Carrying a lower bound's operators from one geometry to the next: 10 electrons in 6 orbitals of nitrous acid

Nitrous acid (HNO₂, SMILES ON=O, with its heavy atoms numbered from the left). It lies in the xy plane. Bond lengths in Å: N–O3 1.19. We keep 10 electrons in 6 localized RHF/cc-pVDZ orbitals, and freeze the other 14. Filled in the mean field: 1 = sp(O3), 2 = sp(N), 3 = σ(N–O3), 4 = p(O3), 5 = πz(N–O3). Empty: 6 = σ*(N–O3).

Let a_p and b_p remove an up and a down electron from orbital p, and E_pq = a_p†a_q + b_p†b_q. Then H = Σ h_pq E_pq + ½ Σ (pq|rs) (E_pq E_rs − δ_qr E_ps) is defined by these rounded integrals, with h_pq = h_qp and (pq|rs) = (qp|rs) = (rs|pq). Any others are set to zero. That can drop small repulsion integrals, apart from their mean field, which we add to h. With that and the rounding, this H is only a model of the active space. Energies are in millihartree.
h11 = −6029, h22 = −4709, h33 = −6925, h44 = −5797, h55 = −5586, h66 = −5281, h12 = 60, h13 = −334, h14 = −18, h16 = 228, h23 = −112, h24 = −147, h26 = −321, h34 = −32, h36 = 465, h46 = −9
(11|11) = 880, (11|22) = 298, (11|33) = 566, (11|44) = 731, (11|55) = 590, (11|66) = 579, (22|22) = 817, (22|33) = 520, (22|44) = 346, (22|55) = 442, (22|66) = 548, (33|33) = 945, (33|44) = 660, (33|55) = 658, (33|66) = 817, (44|44) = 768, (44|55) = 592, (44|66) = 626, (55|55) = 604, (55|66) = 619, (66|66) = 777
(13|13) = 17, (14|14) = 119, (15|15) = 71, (16|16) = 49, (23|23) = 17, (25|25) = 27, (26|26) = 41, (34|34) = 57, (35|35) = 72, (36|36) = 200, (45|45) = 26, (46|46) = 34, (56|56) = 34
(11|16) = 64, (11|23) = −15, (11|26) = 47, (11|36) = −155, (22|13) = −12, (22|14) = 9, (22|16) = −56, (22|23) = 17, (22|26) = −34, (22|34) = 18, (22|36) = 125, (22|46) = 9, (33|12) = −13, (33|13) = 20, (33|16) = −83, (33|24) = 22, (33|26) = 58, (33|36) = −31, (44|13) = 34, (44|16) = −14, (44|23) = −14, (44|24) = 9, (44|26) = 51, (44|36) = −152, (55|12) = −8, (55|13) = 21, (55|16) = −35, (55|24) = 9, (55|26) = 39, (55|36) = −56, (66|12) = −9, (66|13) = 8, (66|16) = −59, (66|24) = 13, (66|26) = 38, (66|36) = −20
(13|16) = −17, (13|36) = −34, (14|34) = 48, (14|46) = −30, (15|35) = 34, (15|56) = −20, (16|36) = −19, (23|26) = 16, (23|34) = 13, (23|36) = 23, (24|26) = 8, (25|35) = 15, (25|56) = 12, (26|36) = −21, (34|46) = −34, (35|56) = −8

E₀ is the lowest energy of this finite-basis H for 10 electrons with total spin 0. ⟨H⟩ is linear in the moments γ_pq = ⟨E_pq⟩ and Γ(pq|rs) = ⟨E_pq E_rs⟩ − δ_qr γ_ps, the spin-free one- and two-electron reduced density matrices (RDMs). As H is real, we can take the state to be real, with γ_pq = γ_qp and Γ(pq|rs) = Γ(rs|pq) = Γ(qp|sr). Minimizing ⟨H⟩ over all values of the moments that meet a chosen set of necessary conditions is a semidefinite program, and gives a lower bound (the variational 2-RDM method, or bootstrap).

Our operators are the excitations E_pq, the triplet excitations M_pq = √6 b_p†a_q, the singlet pairs S_pq = b_q a_p + b_p a_q, the triplet pairs T_pq = √6 a_q a_p, the hole pairs S† and T†, and c_p = √2 a_p and c†. The square roots only clear fractions. Averaging a state over all directions of its spin leaves γ and Γ unchanged, so we always do so, for trial states too. Then γ and Γ determine the averages of our operators' products. Normal ordering gives
⟨E_pq†E_rs⟩ = δ_pr γ_qs + Γ(qp|rs)
⟨S_pq†S_rs⟩ = Γ(pr|qs) + Γ(ps|qr)
For holes, add 2δ_pq w_rs + 2δ_rs w_pq − δ_ps w_rq − δ_rq w_ps to each Γ(pq|rs), where w = δ − γ.

The N-representability conditions that we impose are:
- Sum rules, two for the number of electrons and one for the total spin: Σ γ_pp = 10, Σ_r Γ(pq|rr) = 9γ_pq and Σ_r Γ(pr|rq) = −3γ_pq.
- Box bounds: 0 ≤ γ_pp ≤ 2, 0 ≤ Γ(pp|qq) ≤ 4, and any other γ is within ±1 and Γ within ±2.
- ⟨A†A⟩ ≥ 0 for each single operator A above.
- The square O†O has ⟨O†O⟩ ≥ 0 for every real combination O of the operators in a chosen basis, so that their moment matrix ⟨A†B⟩ is positive semidefinite. It has a block for each type of operator, and the constant 1 counts as type E. Complete blocks give the P (S, T), Q (S†, T†) and G (E, M) conditions. With only two holes, Q alone would already be exact.

This H is small enough to diagonalize, so we do that first. To make a trial state, we take the main kets of the exact lowest state, and optimize and round their amplitudes. This trial state, which we don't normalize, gives an upper bound. In its kets, pq creates the singlet pair a_p†b_q† + a_q†b_p†, and pp creates a_p†b_p†.
ψ = 500|11 22 33 44 55⟩ − 35|11 22 44 55 66⟩ − 9|11 33 44 55 66⟩ − 9|13 22 44 55 66⟩ − 9|22 33 44 55 66⟩ − 8|11 22 33 44 66⟩ − 8|11 22 33 55 66⟩ − 7|11 23 44 55 66⟩
Its energy is U ≈ −33296.103, and its correlation energy, counted from its first ket, is 18.1. The orbitals hold 2.00, 2.00, 1.99, 2.00, 2.00 and 0.01 electrons. By the gap we mean U minus the lower bound, and by a gain or loss a rise or fall of the lower bound. We also solve with complete blocks beforehand, and use that bound and E₀ to judge our progress and decide when to stop.

We start from 58 operators, and add 2 by a quick search that, after each solve, takes the candidate with the highest estimated gain per operator. That gives this basis:
Complete blocks: E, S
Block S†: S33†, S66†
The bound is then −33299.30.

At each step we look for single operators or small groups that would rule out the current minimizer, and shortlist them, mainly by cheap estimates that use ψ. We try each candidate by solving again, and keep the one that raises the bound most per operator. Those that we show or work through are picked afterwards: the winner, and a sample that favours large gains and violations. Choices are made before rounding, and ties or very near ties are broken arbitrarily. Gains, losses and computed bounds follow from the rounded gaps, so a very small gain or loss shows as zero. Moments, matrix entries, weights and other diagnostics are each rounded from unrounded values, so they can disagree in the last digits, or show as zero when small. Numbers are computed in floating point unless they are called proved. Proved bounds are rounded outwards, and the windows between them come from the printed numbers, as do percentages. By the minimizer we mean the optimal moments, taken near their analytic centre if they aren't unique.

The dual solution is a certificate: it writes ⟨H⟩ as the bound plus nonnegative terms, such as weighted squares. A term's slack is its value in ψ, so the slacks add up to the gap and show where the bound, or ψ, falls short. In a tight certificate, an operator's square can therefore have a large weight only if the operator nearly annihilates ψ. A certificate's split into squares isn't unique, so squares that we quote in different places can come from different splits. If a square averages to −v at the minimizer, forcing it up to zero should raise the bound by about kv²/2, where k is its stiffness. A new operator often gains more than that, since it allows other squares too. One extra solve gives the stiffness of every square: 1/k = gᵀ(∇²Φ)⁻¹g, where g is the gradient of that average with respect to the independent moments, and Φ = −μ Σ log det is the interior-point solver's barrier, summed over the blocks and scalar inequalities, at the central path's point with μ = gap/200.

Step 1. The gap is 3.20. We try 20 candidates, and show 10.
Slack in each block or other part of the certificate, leaving out any that rounds to zero: single operators 0.12, E 2.35, S 0.71, S† 0.02.
(a) The minimizer has Γ(26|26) = −0.066 (−0.036 in ψ; coefficient 41 in ⟨H⟩, counting every term with this moment) and Γ(23|23) = −0.0004 (0.0025 in ψ; coefficient 17 in ⟨H⟩). For A = S22†, B = S33† and C = S66†,
⟨A†A⟩ = 4 − 4γ22 + 2Γ(22|22) = 0
⟨A†B⟩ = 2Γ(23|23) = −0.001, ⟨B†B⟩ = 4 − 4γ33 + 2Γ(33|33) = 0.023
⟨A†C⟩ = 2Γ(26|26) = −0.13, ⟨B†C⟩ = 2Γ(36|36) = −0.30, ⟨C†C⟩ = 4 − 4γ66 + 2Γ(66|66) = 3.96
So O = A + 0.8B + 0.1C has ⟨O†O⟩ = −0.021, against 0.0027 in ψ.
Adding S22† would give the enlarged matrix the lowest eigenvalue −0.013, whose eigenvector's square has stiffness 3600, which suggests a gain of 0.30. It gains 0.51.
(b) The minimizer has Γ(16|16) = −0.070 (−0.036 in ψ; coefficient 49 in ⟨H⟩) and Γ(46|46) = −0.057 (−0.032 in ψ; coefficient 34 in ⟨H⟩). For A = S11†, B = S44†, C = S55† and D = S66†,
⟨A†A⟩ = 4 − 4γ11 + 2Γ(11|11) = 0
⟨A†B⟩ = 2Γ(14|14) = −0.002, ⟨B†B⟩ = 4 − 4γ44 + 2Γ(44|44) = 0
⟨A†C⟩ = 2Γ(15|15) = −0.003, ⟨B†C⟩ = 2Γ(45|45) = −0.004, ⟨C†C⟩ = 4 − 4γ55 + 2Γ(55|55) = 0
⟨A†D⟩ = 2Γ(16|16) = −0.14, ⟨B†D⟩ = 2Γ(46|46) = −0.11, ⟨C†D⟩ = 2Γ(56|56) = −0.11, ⟨D†D⟩ = 4 − 4γ66 + 2Γ(66|66) = 3.96
So O = A + 0.9B + 0.9C + 0.1D has ⟨O†O⟩ = −0.043, against 0.011 in ψ.
Adding S11†, S44† and S55† would give eigenvalue −0.033 and stiffness 2100, so we expect 1.1. They gain 1.40, and separately they gain 0.49, 0.33 and 0.39.
Gains from other candidates: S12† → 0.07; S14† → 0.00; S22†, S44† and S55† → 1.15; S24† → 0.00; S34† → 0.04; S44† → 0.33; S55† → 0.39; T26† and T36† → 0.19.
We keep S22†, which puts a singlet pair into sp(N). To see why S22† and S66† go together, note that S22†|11 33 44 55 66⟩ = S66†|11 22 33 44 55⟩. These kets have amplitudes −9 and 500 in ψ, so they cancel in S22† + 0.018 S66†. Its square averages to 0 in ψ, against 0.0013 for S22† alone. The new certificate has S22† in the square of S22† + 0.28 S33† + 0.04 S66†, with weight 108, and its cross terms with S22† supply 19 of the coefficient 41 of Γ(26|26) in ⟨H⟩.

Step 2. The gap is 2.688. We try 18 candidates, and show 11.
Terms with most slack, taking at most one from each block: the square of S66 + 0.08 S26 + 0.08 S33 − 0.06 S16 + … with weight 178 has 0.5; the square of E16 + 0.71 E36 − 0.29 E13 − 0.18 + … with weight 256 has 0.5.
(a) The minimizer has Γ(35|35) = −0.004 (0.002 in ψ; coefficient 72 in ⟨H⟩) and Γ(56|56) = −0.051 (−0.032 in ψ; coefficient 34 in ⟨H⟩). For A = S55†, B = S33† and C = S66†,
⟨A†A⟩ = 4 − 4γ55 + 2Γ(55|55) = 0
⟨A†B⟩ = 2Γ(35|35) = −0.008, ⟨B†B⟩ = 4 − 4γ33 + 2Γ(33|33) = 0.023
⟨A†C⟩ = 2Γ(56|56) = −0.10, ⟨B†C⟩ = 2Γ(36|36) = −0.30, ⟨C†C⟩ = 4 − 4γ66 + 2Γ(66|66) = 3.96
So O = A + 0.9B + 0.1C has ⟨O†O⟩ = −0.030, against 0.0018 in ψ.
Adding S55† would give eigenvalue −0.018 and stiffness 5200, so we expect 0.84. It gains 0.369.
(b) The minimizer has Γ(16|16) = −0.07 (−0.04 in ψ; coefficient 49 in ⟨H⟩) and Γ(45|45) = −0.0022 (0.0005 in ψ; coefficient 26 in ⟨H⟩). For A = S11†, B = S44†, C = S55† and D = S66†,
⟨A†A⟩ = 4 − 4γ11 + 2Γ(11|11) = 0
⟨A†B⟩ = 2Γ(14|14) = −0.002, ⟨B†B⟩ = 4 − 4γ44 + 2Γ(44|44) = 0
⟨A†C⟩ = 2Γ(15|15) = −0.003, ⟨B†C⟩ = 2Γ(45|45) = −0.004, ⟨C†C⟩ = 4 − 4γ55 + 2Γ(55|55) = 0
⟨A†D⟩ = 2Γ(16|16) = −0.14, ⟨B†D⟩ = 2Γ(46|46) = −0.11, ⟨C†D⟩ = 2Γ(56|56) = −0.10, ⟨D†D⟩ = 4 − 4γ66 + 2Γ(66|66) = 3.96
So O = A + 0.9B + 0.9C + 0.1D has ⟨O†O⟩ = −0.042, against 0.011 in ψ.
Adding S11†, S44† and S55† would give eigenvalue −0.031 and stiffness 1900, so we expect 0.91. They gain 1.387, and separately they gain 0.395, 0.256 and 0.369.
Gains from other candidates: M23 and M33 → 0.111; S11† → 0.395; S12† → 0.097; S14† → 0.038; S16† → 0.112; S24† → 0.018; S44† → 0.256; T23†, T26† and T36† → 0.194; T26† and T36† → 0.146.
We keep S11†, S44† and S55†. Since S11† puts an electron into the nearly full sp(O3), it nearly annihilates ψ, and its square averages to only 0.0013 there. The new certificate has S11† in the square of S11† + 0.59 S44† + 0.42 S33† + 0.07 S66† + …, with weight 96, and its cross terms with S11† supply 27 of the coefficient 49 of Γ(16|16) in ⟨H⟩.

Step 3. The gap is 1.301. We try 17 candidates, and show 6.
Terms with most slack: the square of E16 + 0.71 E13 + 0.56 E14 − 0.65 + … with weight 77 has 0.31; the square of S66 − 0.13 S16 + 0.07 S33 + 0.06 S26 + … with weight 101 has 0.09.
add | lowest eigenvector of the enlarged matrix | eigenvalue −v | eigenvector's square in ψ | k | kv²/2 | gain
M13, M23, M33 | 0.8 M33 + 0.5 M23 + 0.3 M13 | −0.0070 | 0.00044 | 17000 | 0.42 | 0.303
S13† | 0.7 S13† + 0.4 S11† + 0.3 S22† + 0.3 S44† + … | −0.0040 | 0.00029 | 49000 | 0.39 | 0.521
S14† | 0.7 S14† + 0.6 S22† + 0.3 S11† + 0.2 S55† + … | −0.0018 | 0.00020 | 19000 | 0.031 | 0.035
S23† | 0.7 S23† − 0.4 S33† + 0.3 S22† + 0.2 S44† + … | −0.0049 | 0.00003 | 26000 | 0.31 | 0.350
S36† | 0.7 S36† − 0.5 S11† + 0.4 S22† − 0.2 S44† + … | −0.0073 | 0.00001 | 14000 | 0.37 | 0.398
T16†, T36†, T46† | 0.6 T36† + 0.6 T16† − 0.5 T46† | −0.0026 | 0 | 17000 | 0.057 | 0.138
We keep S13†, which puts a singlet pair into sp(O3) and σ(N–O3). Since S13† puts an electron into the nearly full sp(O3), it nearly annihilates ψ, and its square averages to only 0.0013 there. The new certificate has S13† in the square of S13† + 0.39 S44† + 0.36 S55† + 0.18 S11† + 0.12 S33† + …, with weight 186, and its cross terms with S13† supply −223 of the coefficient −668 of γ13 in ⟨H⟩.

With 5 operators added, the gap is 0.780. We stop here, and accept this gap against the 0.074 that complete blocks would leave. We try removing each operator in turn, and drop 15 that add little. We keep these, with a gap of 0.814:
Block E: all but E54 and E55
Block S: S11, S13, S22, S23, S33, S44, S55, S66
Block S†: S11†, S13†, S22†, S33†, S44†, S55†, S66†

The sum-of-squares certificate for the conditions that we chose, rounded to rational numbers and verified in exact arithmetic, proves E₀ ≥ −33296.918. These are some of its main squares:
weight | operator | slack
759 | E36 + 0.22 E22 − 0.12 E11 − 0.12 E44 + … | 0.06
425 | E16 + 0.24 E11 − 0.11 E33 − 0.24 + … | 0.14
186 | S33† + 0.2 S22† + 0.2 S55† + 0.16 S44† + … | 0.01
102 | S66 + 0.07 S33 − 0.04 S13 − 0.03 S23 + … | 0.04
Note that S66|11 22 44 55 66⟩ = S33|11 22 33 44 55⟩. These kets have amplitudes −35 and 500 in ψ, so they cancel in S66 + 0.07 S33. Its square averages to 0.0088 in ψ, against 0.028 for S66 alone.

With the trial state, we have proved −33296.918 ≤ E₀ ≤ −33296.103, a window of 0.815, or 4.5% of ψ's correlation energy. Our earlier diagonalization gave E₀ ≈ −33296.177, so the lower bound is off by 0.741 and the upper by 0.074.

The next geometry: one N–O σ bond and four lone pairs of nitrous acid with its N–O3 bond stretched to 1.65 Å. The orbitals are now 1 = s(O3), 2 = sp(N), 3 = σ(N–O3), 4 = p(O3), 5 = pz(O3), 6 = σ*(N–O3). We number each geometry's orbitals to match the last as well as we can, by their names, integrals and mean-field density, and carry each operator over by those numbers. H now has these integrals:
h11 = −5995, h22 = −4294, h33 = −5197, h44 = −5344, h55 = −5232, h66 = −5186, h12 = 31, h13 = −301, h14 = −18, h16 = 244, h23 = −320, h24 = −41, h26 = −224, h34 = −13, h36 = 493
(11|11) = 811, (11|22) = 264, (11|33) = 463, (11|44) = 753, (11|55) = 708, (11|66) = 663, (22|22) = 815, (22|33) = 521, (22|44) = 274, (22|55) = 299, (22|66) = 409, (33|33) = 706, (33|44) = 463, (33|55) = 472, (33|66) = 594, (44|44) = 769, (44|55) = 655, (44|66) = 627, (55|55) = 688, (55|66) = 606, (66|66) = 687
(13|13) = 36, (14|14) = 151, (15|15) = 135, (16|16) = 110, (23|23) = 33, (25|25) = 7, (26|26) = 25, (34|34) = 16, (35|35) = 22, (36|36) = 179, (45|45) = 35, (46|46) = 32, (56|56) = 30
(11|12) = −5, (11|16) = 32, (11|23) = 14, (11|26) = 35, (11|36) = −183, (22|14) = 9, (22|16) = −50, (22|23) = −12, (22|26) = −28, (22|34) = 10, (22|36) = 154, (33|12) = −7, (33|13) = 34, (33|16) = −80, (33|23) = 46, (33|24) = 5, (33|26) = 35, (33|36) = 87, (44|12) = −7, (44|13) = 21, (44|16) = −14, (44|23) = 16, (44|26) = 33, (44|36) = −161, (55|12) = −7, (55|13) = 22, (55|16) = −19, (55|23) = 18, (55|26) = 32, (55|36) = −134, (66|12) = −7, (66|13) = 26, (66|16) = −42, (66|23) = 24, (66|26) = 34, (66|36) = −80
(12|16) = 5, (13|16) = −59, (13|36) = −16, (14|23) = 5, (14|34) = 16, (14|46) = −17, (15|35) = 18, (15|56) = −16, (16|23) = −6, (16|36) = −11, (23|26) = 27, (23|36) = 12, (26|36) = −7, (34|46) = −19, (35|56) = −16

As before, we first diagonalize H, solve with complete blocks, and make a trial state:
ψ = 100|11 22 33 44 55⟩ − 15|11 22 44 55 66⟩ − 6|22 33 44 55 66⟩ − 4|11 22 33 44 66⟩ − 4|11 22 33 55 66⟩ − 4|13 22 44 55 66⟩ − 3|11 22 36 44 55⟩ − 2|11 23 44 55 66⟩ − |11 33 44 55 66⟩
Its energy is U ≈ −29752.990, and its correlation energy, counted from its first ket, is 36. The orbitals hold 1.99, 2.00, 1.95, 2.00, 2.00 and 0.07 electrons, each rounded separately.

With the same 50 operators, the bound is −29765.28 and the gap is 12.29. This is what removing some of them would lose, for the last H and for this one:
operator | loss before | loss now
E11 | 524 | 235.9
E13 | 6.76 | 9.74
E16 | 108.3 | 81.8
E41 | 0.156 | 1.23
E44 | 655 | 143.6
E52 | 0.113 | 0.01
E66 | 71.9 | 50.2
S22 | 0.202 | 0.00
S66† | 3.42 | 17.7

Step 1. The gap is 12.29. We try 20 candidates, and show 12.
Terms with most slack: the square of E36 + 0.83 E22 + 0.71 E33 − 2.53 + … with weight 275 has 7.5.
(a) The minimizer has Γ(23|26) = −0.041 (0.00 in ψ; coefficient 54 in ⟨H⟩), Γ(22|22) = 1.974 (1.998 in ψ), γ66 = 0.13 (0.07 in ψ), γ22 = 1.987, γ33 = 1.91, Γ(33|66) = 0.11 and Γ(36|63) = −0.03. For O = S22† + 0.8 S36†,
⟨O†O⟩ = [4 − 4γ22 + 2Γ(22|22)] + 0.64[2 − γ33 − γ66 + Γ(33|66) + Γ(36|63)] + 3.2Γ(23|26) = 0.000 + 0.026 − 0.131 = −0.105, against 0.001 in ψ.
Adding S36† would give eigenvalue −0.14 and stiffness 430, so we expect 4.2. It gains 9.76.
(b) The minimizer has Γ(36|66) = 0.0516 (0.01 in ψ; coefficient −160 in ⟨H⟩), Γ(33|33) = 1.89, Γ(33|36) = −0.073, Γ(33|66) = 0.115, Γ(36|36) = −0.341, Γ(36|63) = −0.030 and Γ(66|66) = 0.087. For O = S66 − 0.8 S36 + 0.15 S33,
⟨O†O⟩ = 2Γ(66|66) + 0.64[Γ(33|66) + Γ(36|63)] + 0.045Γ(33|33) − 3.2Γ(36|66) + 0.6Γ(36|36) − 0.48Γ(33|36) = 0.174 + 0.054 + 0.085 − 0.165 − 0.205 + 0.035 = −0.022, against 0.056 in ψ.
Adding S36 would give eigenvalue −0.045 and stiffness 400, so we expect 0.41. It gains 0.51.
(c) The minimizer has Γ(33|33) = 1.89 (1.95 in ψ) and Γ(36|36) = −0.34 (−0.29 in ψ; coefficient 179 in ⟨H⟩). For A = S12†, B = S33† and C = S66†,
⟨A†A⟩ = 2 − γ11 − γ22 + Γ(11|22) + Γ(12|21) = 0
⟨A†B⟩ = 2Γ(13|23) = 0.014, ⟨B†B⟩ = 4 − 4γ33 + 2Γ(33|33) = 0.128
⟨A†C⟩ = 2Γ(16|26) = −0.012, ⟨B†C⟩ = 2Γ(36|36) = −0.682, ⟨C†C⟩ = 4 − 4γ66 + 2Γ(66|66) = 3.64
So O = A − B − 0.2C has ⟨O†O⟩ = −0.022, against 0.010 in ψ.
Adding S12† would give eigenvalue −0.015 and stiffness 870, so we expect 0.10. It gains 0.22.
Gains from other candidates: M22 and M26 → 0.60; M26 and M32 → 0.59; M33 and M36 → 1.47; M33, M36 and M63 → 3.27; S26 → 0.07; S16† → 3.20; S26† → 2.95; T26† and T36† → 0.55; T26†, T36† and T46† → 0.65.
We keep S36†, which puts a singlet pair into σ(N–O3) and σ*(N–O3).

Step 2. The gap is 2.527. We try 16 candidates, and show 8.
Terms with most slack: the square of E36 + 0.8 E23 + 0.55 E22 − 1.45 + … with weight 125 has 0.8; the square of S23† with weight 113 has 0.17.
(a) The minimizer has Γ(26|33) = 0.06 (0.00 in ψ; coefficient 70 in ⟨H⟩). For A = S23† and B = S36†,
⟨A†A⟩ = 2 − γ22 − γ33 + Γ(22|33) + Γ(23|32) = 0
⟨A†B⟩ = −γ26 + Γ(23|36) + Γ(26|33) = 0.015, ⟨B†B⟩ = 2 − γ33 − γ66 + Γ(33|66) + Γ(36|63) = 0.008
So O = A − 0.8B has ⟨O†O⟩ = −0.019, against 0.0001 in ψ.
Adding S23† would give eigenvalue −0.017 and stiffness 2100, so we expect 0.30. It gains 0.788.
(b) The minimizer has γ66 = 0.080 (0.066 in ψ) and Γ(16|61) = −0.070 (−0.056 in ψ; coefficient 110 in ⟨H⟩). For A = S16†, B = S44† and C = S11†,
⟨A†A⟩ = 2 − γ11 − γ66 + Γ(11|66) + Γ(16|61) = 0
⟨A†B⟩ = 2Γ(14|64) = 0.008, ⟨B†B⟩ = 4 − 4γ44 + 2Γ(44|44) = 0.011
⟨A†C⟩ = −2γ16 + 2Γ(11|16) = −0.005, ⟨B†C⟩ = 2Γ(14|14) = 0.011, ⟨C†C⟩ = 4 − 4γ11 + 2Γ(11|11) = 0.016
So O = A − 0.7B + 0.5C has ⟨O†O⟩ = −0.015, against less than 0.0001 in ψ.
Adding S16† would give eigenvalue −0.012 and stiffness 4200, so we expect 0.30. It gains 0.699.
(c) The minimizer has Γ(35|54) = 0.022 (0.000 in ψ; coefficient 0 in ⟨H⟩). For A = E53 and B = E54,
⟨A†A⟩ = γ33 + Γ(35|53) = 0.004
⟨A†B⟩ = γ34 + Γ(35|54) = 0.011, ⟨B†B⟩ = γ44 + Γ(45|54) = 0.004
So O = A − B has ⟨O†O⟩ = −0.014, against 0.0062 in ψ.
Adding E54 would give eigenvalue −0.012 and stiffness 320, so we expect 0.023. It gains 0.059. The new minimizer satisfies this square mainly by moving Γ(35|54) from 0.022 to 0.012.
Gains from other candidates: M26 and M66 → 0.059; S12† → 0.063; S14† → 0.064; S34† → 0.195; S46† → 0.056.
We keep S23†, which puts a singlet pair into sp(N) and σ(N–O3). The new certificate has S23† in the square of S23† − 0.1 S22† + 0.08 S33† + 0.07 S55† + …, with weight 235, and its cross terms with S23† supply 75 of the coefficient 92 of Γ(23|33) in ⟨H⟩.

With 2 operators added, the gap is 1.739. We stop here, and accept this gap against the 0.411 that complete blocks would leave. We try removing each operator in turn, and drop S11, S13, S22, S23, S33, S44, S55 and S66, which add little. The gap is then 1.739.

The sum-of-squares certificate for the conditions that we chose, rounded to rational numbers and verified in exact arithmetic, proves E₀ ≥ −29754.730. These are some of its main squares:
weight | operator | slack
333 | E16 − 0.21 E13 − 0.15 E33 + 0.15 E11 + … | 0.14
299 | E22 + 0.84 E36 − 0.16 E26 − 1.66 + … | 0.44
163 | S33† + 0.51 S36† + 0.16 S11† + 0.15 S66† + … | 0.001
142 | S11† − 0.43 S36† + 0.32 S44† + 0.29 S55† + … | 0.01
Note that S33†|11 22 44 55 66⟩ = S66†|11 22 33 44 55⟩. These kets have amplitudes −15 and 100 in ψ, so they cancel in S33† + 0.15 S66†. Its square averages to 0 in ψ, against 0.087 for S33† alone.

With the trial state, we have proved −29754.730 ≤ E₀ ≤ −29752.990, a window of 1.740, or 4.8% of ψ's correlation energy. Our earlier diagonalization gave E₀ ≈ −29753.402, so the lower bound is off by 1.328 and the upper by 0.412.

The next geometry: one empty orbital and five lone pairs of nitrous acid with its N–O3 bond stretched to 2.35 Å. The orbitals are now 1 = s(O3), 2 = s(N), 3 = p(N), 4 = p(O3), 5 = pz(O3), 6 = p′(O3). H now has these integrals:
h11 = −5738, h22 = −4175, h33 = −3747, h44 = −5051, h55 = −5052, h66 = −5072, h12 = −12, h13 = 44, h14 = −3, h16 = −153, h23 = 222, h24 = −5, h26 = −35, h34 = −5, h36 = 252
(11|11) = 800, (11|22) = 239, (11|33) = 246, (11|44) = 768, (11|55) = 769, (11|66) = 752, (22|22) = 736, (22|33) = 640, (22|44) = 235, (22|55) = 235, (22|66) = 277, (33|33) = 660, (33|44) = 242, (33|55) = 242, (33|66) = 284, (44|44) = 795, (44|55) = 716, (44|66) = 701, (55|55) = 795, (55|66) = 702, (66|66) = 765
(13|13) = 5, (14|14) = 157, (15|15) = 157, (16|16) = 150, (23|23) = 120, (26|26) = 14, (34|34) = 2, (35|35) = 2, (36|36) = 39, (45|45) = 40, (46|46) = 38, (56|56) = 38
(11|12) = −3, (11|16) = −3, (11|23) = −41, (11|26) = 33, (11|36) = −94, (22|12) = −2, (22|14) = 3, (22|16) = 38, (22|23) = 5, (22|26) = −53, (22|36) = 85, (33|14) = −2, (33|16) = 37, (33|23) = 10, (33|26) = −37, (33|36) = 88, (44|12) = −2, (44|16) = 4, (44|23) = −39, (44|26) = 29, (44|36) = −86, (55|12) = −2, (55|16) = 4, (55|23) = −39, (55|26) = 29, (55|36) = −86, (66|13) = −3, (66|16) = 8, (66|23) = −46, (66|26) = 29, (66|36) = −88
(12|13) = −2, (12|16) = 11, (13|16) = −27, (13|23) = 3, (13|36) = 2, (14|23) = 2, (14|46) = 3, (15|56) = 3, (16|23) = −10, (16|26) = −2, (16|36) = 2, (23|26) = 21, (23|34) = −2, (23|36) = 4, (24|46) = 3, (25|56) = 3, (26|36) = −17, (34|46) = −7, (35|56) = −7

As before, we first diagonalize H, solve with complete blocks, and make a trial state:
ψ = 200|11 22 33 44 55⟩ − 52|11 22 33 44 66⟩ − 45|11 22 33 55 66⟩ − 10|22 33 44 55 66⟩ − 5|11 22 44 55 66⟩ − 2|11 23 44 55 66⟩ − |11 33 44 55 66⟩ + |13 22 44 55 66⟩
Its energy is U ≈ −27405.385, and its correlation energy, counted from its first ket, is 27. The orbitals hold 2.00, 2.00, 2.00, 1.91, 1.88 and 0.22 electrons, each rounded separately.

With the same 44 operators, the bound is −27405.838 and the gap is 0.453. This is what removing some of them would lose, for the last H and for this one:
operator | loss before | loss now
E15 | 4.26 | 2.177
E33 | 23.85 | 8.29
E42 | 0.094 | 0.021
E43 | 0.809 | 0.053
E56 | 4.61 | 4.68
S55† | 76.9 | 155.6

We add nothing here, and accept this gap against the 0.057 that complete blocks would leave. We try removing each operator in turn, but drop none.

The sum-of-squares certificate for the conditions that we chose, rounded to rational numbers and verified in exact arithmetic, proves E₀ ≥ −27405.839. These are some of its main squares:
weight | operator | slack
398 | E16 + 0.08 E22 + 0.07 E33 − 0.25 + … | 0.054
261 | S33† + 0.32 S36† + 0.07 S22† + 0.03 S66† + … | 0.008
133 | S11† + 0.32 S44† + 0.32 S55† + 0.21 S66† + … | 0.002
4.2 | E56 − 0.48 E35 + 0.26 E65 + 0.04 E53 + … | 0.0003
Note that S33†|11 22 44 55 66⟩ = S66†|11 22 33 44 55⟩. These kets have amplitudes −5 and 200 in ψ, so they cancel in S33† + 0.025 S66†. Its square averages to 0 in ψ, against 0.0022 for S33† alone.

With the trial state, we have proved −27405.839 ≤ E₀ ≤ −27405.385, a window of 0.454, or 1.7% of ψ's correlation energy. Our earlier diagonalization gave E₀ ≈ −27405.443, so the lower bound is off by 0.396 and the upper by 0.058.

Here is a summary, with the gap that each H has if we give it the final basis, or complete blocks:
N–O3 in Å | gap at first | added | dropped | kept | gap then | with the final basis | with complete blocks
1.19 | 3.20 | 5 | 15 | 50 | 0.814 | 0.322 | 0.074
1.65 | 12.29 | 2 | 8 | 44 | 1.739 | 1.739 | 0.411
2.35 | 0.453 | 0 | 0 | 44 | 0.453 | 0.453 | 0.057